Counting the levels of NB¹¹⁺ under −32/9 at R = 3

An electron in ℝ³ has H = −½Δ − 7/r_A − 5/r_B in atomic units, with A and B fixed 3 apart. How many states, not counting spin, lie below E = −32/9?

Intervals for energies are rounded outwards (lower ends down, upper ends up).

The united atom, of charge 12, has n < 9/2 there, or 1 + 4 + 9 + 16 = 30 states. The classical phase space holds 21.0. None of this is a proof.

With ξ = (r_A+r_B)/3, η = (r_B−r_A)/3 and axial angular momentum ±m, 2r_Ar_B(H + 32/9) splits into
X = −∂(ξ²−1)∂ + m²/(ξ²−1) + 16(ξ²−1) − 36ξ and Y = −∂(1−η²)∂ + m²/(1−η²) + 16(1−η²) − 6η.
Its positive prefactor keeps the number of negative directions, so each pair of eigenvalues with αᵢ + βⱼ < 0 is one level under −32/9, whose united-atom name has l = j+m and n = i+l+1. On Laguerre and Legendre series X and Y are diagonal plus squares. Dropping all squares gives αᵢ ≥ 8(2i+m+1) − m²/4 − 51.75 and βⱼ ≥ l(l+1) − 6. Keeping the squares among the first N and L coefficients raises these floors, and setting the other coefficients to zero gives ceilings. That brackets the number of levels at each m:
N | L | m=0 | m=1 | m=2 | m≥3 | states | time
0 | 0 | 0–18 | 0–11 | 0–6 | 0–3 | 0–58 | 1 ms
2 | 3 | 6–15 | 4–9 | 1–3 | 0–1 | 16–41 | 8 ms
3 | 5 | 9–11 | 4–5 | 2 | 0 | 21–25 | 9 ms
4 | 7 | 9–10 | 4 | 2 | 0 | 21–22 | 10 ms
5 | 9 | 9 | 4 | 2 | 0 | 21 | 10 ms

Here are the eigenvalues, each certified to a unit in its last place, and the last β with which each α has a negative sum. All of them grow with m, so the first empty m ends the list.
m = 0: α = −32.60, −21.01, −4.95, 14.38, …; β = 1.75, 11.87, 14.68, 21.11, 28.50, 38.35, …. −32.60 pairs up to 28.50 (1sσ to 5gσ); −21.01 pairs up to 14.68 (2sσ to 4dσ); −4.95 pairs up to 1.75 (3sσ).
m = 1: α = −28.3, −14.0, 3.9, …; β = 9.4, 17.0, 21.1, 28.9, …. −28.3 pairs up to 21.1 (2pπ to 4fπ); −14.0 pairs up to 9.4 (3pπ).
m = 2: α = −23.5, −7.0, …; β = 17.1, 23.2, 29.7, …. −23.5 pairs up to 23.2 (3dδ, 4fδ).
m = 3: α = −18.4, …; β = 24.9, …. No sum is negative.
That makes exactly 9 + 2×(4 + 2) = 21 states.

Compared with the united atom, 5gσ has sunk below −32/9 while 4sσ, 4pσ, 4pπ, 4dπ, 4dδ and 4fφ have risen above −32/9. The last level in is 4fδ, in [−3.594, −3.593], and the first out is 5fσ, in [−3.544, −3.543]. Phase space was right to the digits shown.

At R = 1.5, X's last terms become 4(ξ²−1) − 18ξ, and Y's 4(1−η²) − 3η.
m = 0: α = −20.6, −14.6, −6.2, 5.0, …; β = 0.7, 4.8, 8.1, 14.1, 22.1, …. −20.6 pairs up to 14.1 (1sσ to 4fσ); −14.6 pairs up to 14.1 (2sσ to 5fσ); −6.2 pairs up to 4.8 (3sσ, 4pσ).
m = 1: α = −19.7, −11.6, −1.4, …; β = 4.5, 8.5, 14.2, 22.1, …. −19.7 pairs up to 14.2 (2pπ to 4fπ); −11.6 pairs up to 8.5 (3pπ, 4dπ).
m = 2: α = −18.4, −8.5, …; β = 9.1, 14.7, 22.4, …. −18.4 pairs up to 14.7 (3dδ, 4fδ).
m = 3: α = −16.7, −5.4, …; β = 15.4, 22.9, …. −16.7 pairs up to 15.4 (4fφ).
m = 4: α = −14.8, …; β = 23.5, …. No sum is negative.
That makes exactly 10 + 2×(5 + 2 + 1) = 26 states. From R = 3, the list gains 4fφ, 4dπ, 4pσ and 5fσ but loses 5gσ.

At R = 6, X's last terms become 64(ξ²−1) − 72ξ, and Y's 64(1−η²) − 12η.
m = 0: α = −59.95, −32.85, −1.28, …; β = 3.75, 26.13, 33.00, 51.36, 56.59, 68.10, …. −59.95 pairs up to 56.59 (1sσ to 5gσ); −32.85 pairs up to 26.13 (2sσ, 3pσ).
m = 1: α = −47.6, −18.1, …; β = 19.5, 40.1, 46.3, 61.4, …. −47.6 pairs up to 46.3 (2pπ to 4fπ).
m = 2: α = −35.00, …; β = 35.18, …. No sum is negative.
That makes exactly 7 + 2×(3) = 13 states. From R = 3, the list loses 3dδ, 3pπ, 3sσ, 4fδ and 4dσ.